A lower bound from overlapping impurity models for a 14-site piece of the square lattice in the Hubbard model

The sites, with one orbital each, lie on a square grid:

 1   2   3   4   5
 6   7   8   9  10  11
12              13  14

The 18 nearest-neighbour bonds are 1–2–3–4–5, 6–7–8–9–10–11, 13–14, 1–6, 2–7, 3–8, 4–9, 5–10, 6–12, 10–13 and 11–14. The Hamiltonian is H = −Σ tᵢⱼhᵢⱼ + U Σ nᵢ↑nᵢ↓, where hᵢⱼ = Σσ (c†ᵢσ cⱼσ + h.c.) hops along a bond. The hopping tᵢⱼ is −0.2 on the diagonals 1–7, 2–6, 2–8, 3–7, 3–9, 4–8, 4–10, 5–9, 5–11, 7–12, 9–13, 10–14 and 11–13, and 1 on the other bonds, with U = 1.

We bound E₀, the lowest energy of this finite lattice model with 13 electrons, by writing H as small impurity models plus free electrons.

Bounds are rounded outwards (lower ones down, upper ones up, after a tiny safety margin that can shift even round values). Gaps and their percentages come from the printed numbers.

The one-electron levels are −2.430, −2.042, −1.632, −1.104, −1.076, −0.524, −0.337, −0.069, 0.108, 0.539, 0.950, 1.799, 2.616 and 3.203, so 13 free electrons leave an open shell, with one in the orbital at −0.337. The best determinant found gives −14.961 and a matrix-product state of bond dimension 320 gives E₀ ≤ −15.192. The difference, 0.231, serves as the correlation energy.

Let P be the spin-summed density matrix of free electrons at a temperature τ. For τ = 0.2, the best of seven tried for single sites, the chemical potential is −0.33 and the occupations, each rounded from its full value, are over 1.99 (×3), 1.96, 1.95, 1.44, 1.01, 0.42, 0.20, 0.03 and under 0.01 (×4). In P, site i is tied to just one other orbital, its bath fᵢ ∝ Σ Pᵢⱼcⱼ over j ≠ i. Since n↑n↓ = 0.5(n − 1)² + 0.5(n − 1), we take from H, for each site, the two-orbital piece 0.5(nᵢ − 1)² − vΣσ(c†ᵢσfᵢσ + h.c.) + a(nᵢ − 1) + b(Σσ f†ᵢσfᵢσ − 1), with fᵢ normalized. What remains has no interaction, and the lowest energies of all the parts add up to a lower bound, although the fᵢ overlap. A piece's lowest energy is taken over all electron numbers. Below, fᵢ is row i of 100P, rounded and without its smallest entries; v, a and b are tuned; and the slack is the piece's mean in the trial state less its bound.

site | fᵢ ∝ | v | a | b | energy ≥ | slack
1 | 59c₂ + 46c₆ − 29c₈ + 19c₁₂ − 9c₉ + 8c₃ + 8c₁₀ + 6c₁₁ − 6c₁₄ + 5c₇ + 3c₅ − 3c₁₃ | 0.22 | 0.32 | 0.13 | −0.2684 | 0.054
2 | 59c₁ + 51c₃ + 34c₇ − 30c₁₂ − 24c₉ + 5c₁₃ + 4c₁₁ + 3c₄ + 3c₅ | 0.32 | 0.3 | 0.28 | −0.4401 | 0.045
3 | 57c₄ + 51c₂ + 32c₈ − 26c₁₀ − 20c₆ + 19c₁₄ + 8c₁ − 6c₁₂ + 5c₅ | 0.23 | 0.11 | 0.02 | −0.2763 | 0.049
4 | 57c₃ + 55c₅ + 31c₉ − 28c₇ + 15c₁₂ − 11c₁₁ − 10c₁₃ + 3c₂ − 3c₆ − 3c₁₄ | 0.24 | 0.13 | 0.07 | −0.2925 | 0.045
5 | 55c₄ + 49c₁₀ − 28c₈ − 21c₁₄ + 17c₁₃ − 16c₁₁ − 7c₇ + 5c₃ + 5c₆ + 5c₉ + 3c₁ + 3c₂ + 3c₁₂ | 0.21 | 0.26 | 0.1 | −0.2474 | 0.053
6 | 73c₁₂ + 46c₁ + 39c₇ − 20c₃ + 5c₅ + 4c₈ − 3c₄ + 3c₉ − 3c₁₁ | 0.45 | 0.05 | 0.07 | −0.6843 | 0.026
7 | 58c₈ + 39c₆ + 34c₂ − 28c₄ − 8c₁₂ − 7c₅ + 7c₉ − 6c₁₁ + 5c₁ + 5c₁₀ + 5c₁₃ − 5c₁₄ | 0.18 | 0.13 | 0.04 | −0.1909 | 0.069
8 | 58c₇ + 56c₉ + 32c₃ − 29c₁ − 28c₅ − 6c₁₂ + 4c₆ − 4c₁₃ | 0.41 | 0.12 | 0.04 | −0.6094 | 0.029
9 | 56c₈ + 44c₁₀ + 31c₄ − 24c₂ − 19c₁₄ − 17c₁₃ + 15c₁₁ − 9c₁ + 7c₇ + 5c₅ + 3c₆ + 3c₁₂ | 0.24 | 0.14 | −0.01 | −0.2990 | 0.062
10 | 49c₅ + 44c₉ + 39c₁₃ + 38c₁₁ − 26c₃ + 8c₁ − 8c₁₂ + 5c₇ + 3c₁₄ | 0.23 | 0.17 | 0.19 | −0.2772 | 0.061
11 | 58c₁₄ + 38c₁₀ − 16c₅ + 15c₉ + 13c₁₃ − 11c₄ + 6c₁ − 6c₇ + 4c₂ − 3c₆ | 0.14 | 0.26 | 0.05 | −0.1379 | 0.085
12 | 73c₆ − 30c₂ + 19c₁ + 15c₄ − 8c₇ − 8c₁₀ + 7c₁₄ − 6c₃ − 6c₈ + 3c₅ + 3c₉ | 0.17 | 0.31 | 0.11 | −0.1868 | 0.052
13 | 57c₁₄ + 39c₁₀ + 17c₅ − 17c₉ + 13c₁₁ − 10c₄ + 5c₂ + 5c₇ − 4c₈ − 3c₁ | 0.13 | 0.24 | 0.01 | −0.1251 | 0.086
14 | 58c₁₁ + 57c₁₃ − 21c₅ + 19c₃ − 19c₉ + 7c₁₂ − 6c₁ − 5c₇ − 3c₄ + 3c₁₀ | 0.22 | 0.24 | 0.17 | −0.2627 | 0.057

The 14 pieces add up to at least −4.298. H's one-body matrix less theirs has eigenvalues e = −2.125, −1.853, −1.361, −0.836, −0.729, −0.519, −0.515, −0.514, −0.511, −0.344, 0.083, 1.005, 1.771 and 2.398, and the remainder is Σ e(n − 1) over those orbitals, plus (U/2)(13 − 14) = −0.5. With 13 electrons Σ e(n − 1) is at least −11.311, so E₀ ≥ −0.5 − 11.311 − 4.298 = −16.109. The 14 pieces' slacks add up to 0.773, which is 84% of the 0.917 between this and the upper bound.

With P unrounded, τ sets how far the baths reach. A piece can also be a bond with its baths (orthogonalized to it and each other), any one-body terms and tuned shares of U. Each bound is found and verified in about 0.3 s for sites and 1.5 s for bonds, and gaps are shares of the correlation energy.

τ | neighbours' share of Σ Pᵢⱼ², i ≠ j | E₀ ≥ from 14 sites | gap | E₀ ≥ from 18 bonds | gap
0.1 | 77% | −16.151 | 415% | −15.683 | 213%
0.2 | 83% | −16.093 | 390% | −15.680 | 211%
0.3 | 87% | −16.124 | 403% | −15.696 | 218%
0.5 | 92% | −16.249 | 458% | −15.730 | 233%
0.7 | 95% | −16.332 | 494% | −15.759 | 245%
1 | 97% | −16.396 | 521% | −15.786 | 257%
2 | 98% | −16.458 | 548% | −15.823 | 273%

Without baths, the bounds and gaps are −17.936 (1188%) for sites, −17.299 (912%) for bonds and −16.736 (668%) for triples. At best, −15.680 ≤ E₀ ≤ −15.192. At other U, the best of those temperatures give:

U | best determinant | E₀ ≤ | τ | E₀ ≥ from sites | gap | τ | E₀ ≥ from bonds | gap
0.5 | −16.449 | −16.507 | 0.1 | −16.868 | 622% | 0.1 | −16.702 | 336%
2 | −12.133 | −12.940 | 0.5 | −14.789 | 229% | 0.7 | −13.923 | 122%
4 | −8.413 | −9.822 | 1 | −12.806 | 212% | 1 | −11.354 | 109%
8 | −5.459 | −6.862 | 2 | −10.773 | 279% | 2 | −8.904 | 146%